A two-electron InAs quantum dot in a magnetic field

Two electrons move in a continuous plane with ħω₀ = 5 meV of parabolic confinement and a perpendicular field of 0.2 T. InAs is modelled by one band with m* = 0.023, dielectric constant 15.2 and |g*| = 15, taking 1 hartree = 27211.4 meV and μ_B = 0.057884 meV/T as exact. Is the ground state a singlet or a triplet?

Bounds on ε, on energies and on the fields at which levels change order are rounded outwards (lower ones down, upper ones up). Percentages come from the printed bounds.

In meV, ½ħω_c = 0.057884 × 0.2/0.023 = 0.503339, ħω = √(5² + 0.503339²) = 5.02527, and the effective hartree is 27211.4 × 0.023/15.2² = 2.70889. So the relative motion is p² + r²/4 + λ/r with λ = √(2.70889/5.02527) = 0.734203. If λ/r raises its lowest level of angular momentum m by ε, the energy is 5.02527(2 + m + ε) − 0.503339m, less 15 × 0.057884 × 0.2 = 0.17365 for the triplets of odd m. Only m ≥ 0 can win.

In the free state, Bazley gives ε ≥ min(λ/⟨r⟩, 2), and first order ε ≤ λ⟨r⟩/(2m + 1). The tangent 1/r ≥ 3/2a − r²/2a³ leaves an oscillator.
m | ⟨r⟩ | Bazley | a | tangent | first order
0 | √(π/2) | 0.585 | 1.6 | 0.6883 + 1(√0.6415 − 1), so 0.489 | 0.921
1 | (3/2)√(π/2) | 0.390 | 2.1 | 0.52443 + 2(√0.84144 − 1), so 0.359 | 0.461
2 | (15/8)√(π/2) | 0.312 | 2.5 | 0.4405 + 3(√0.9060 − 1), so 0.296 | 0.346

Now let f be that state times n powers of r. Rayleigh–Ritz gives upper bounds, and the inner projection λ/r ≥ λ|g⟩⟨g|r|g⟩⁻¹⟨g|, on the functions g = (free Hamiltonian − energy)f, gives lower ones.
m | at λ = 0 | simple bounds | n = 8
0 | 10.051 | [12.990, 14.679] | [13.93331, 13.93332]
1 | 14.399 | [16.358, 16.716] | [16.62743, 16.62744]
2 | 19.094 | [20.662, 20.834] | [20.79917, 20.79918]
The tangent at a = 2.9 puts m = 3 above 24.736 even with the Zeeman term, and rises by about 4.4 for each further m. So the ground state is the m = 0 singlet, with the m = 1 triplet 2.69411 to 2.69413 meV higher. The simple bounds already decide among the listed m.

The first five m have these energies at other fields, where a higher m may lie lower.
B (T) | ħω | λ | m = 0 | m = 1 | m = 2 | m = 3 | m = 4
0 | √(25 + 0²) = 5.000 | 0.7361 | [13.871, 13.872] | [17.222, 17.223] | [21.700, 21.701] | [26.426, 26.427] | [31.252, 31.253]
0.05 | √(25 + 0.1258²) = 5.002 | 0.7359 | [13.875, 13.876] | [17.058, 17.059] | [21.455, 21.456] | [26.013, 26.014] | [30.758, 30.759]
0.1 | √(25 + 0.2517²) = 5.006 | 0.7356 | [13.887, 13.888] | [16.904, 16.905] | [21.223, 21.224] | [25.617, 25.618] | [30.284, 30.285]
0.3 | √(25 + 0.7550²) = 5.057 | 0.7319 | [14.010, 14.011] | [16.390, 16.391] | [20.426, 20.427] | [24.192, 24.193] | [28.579, 28.580]
0.4 | √(25 + 1.007²) = 5.100 | 0.7288 | [14.116, 14.117] | [16.192, 16.193] | [20.105, 20.106] | [23.575, 23.576] | [27.840, 27.841]
0.6 | √(25 + 1.510²) = 5.223 | 0.7202 | [14.415, 14.416] | [15.911, 15.912] | [19.610, 19.611] | [22.522, 22.523] | [26.578, 26.579]

These selected pairs of levels provably change order:
m | n | between (T) | width/upper end | time
0 and 1 | 2 | 1.176 and 1.190 | 1.2% | 0.29 s
0 and 1 | 3 | 1.18109 and 1.18181 | 0.061% | 0.30 s
0 and 1 | 4 | 1.18131 and 1.18138 | 0.0059% | 0.30 s
0 and 1 | 6 | 1.18133 and 1.18134 | 0.00085% | 0.25 s
1 and 3 | 8 | 6.39719 and 6.39720 | 0.00016% | 0.30 s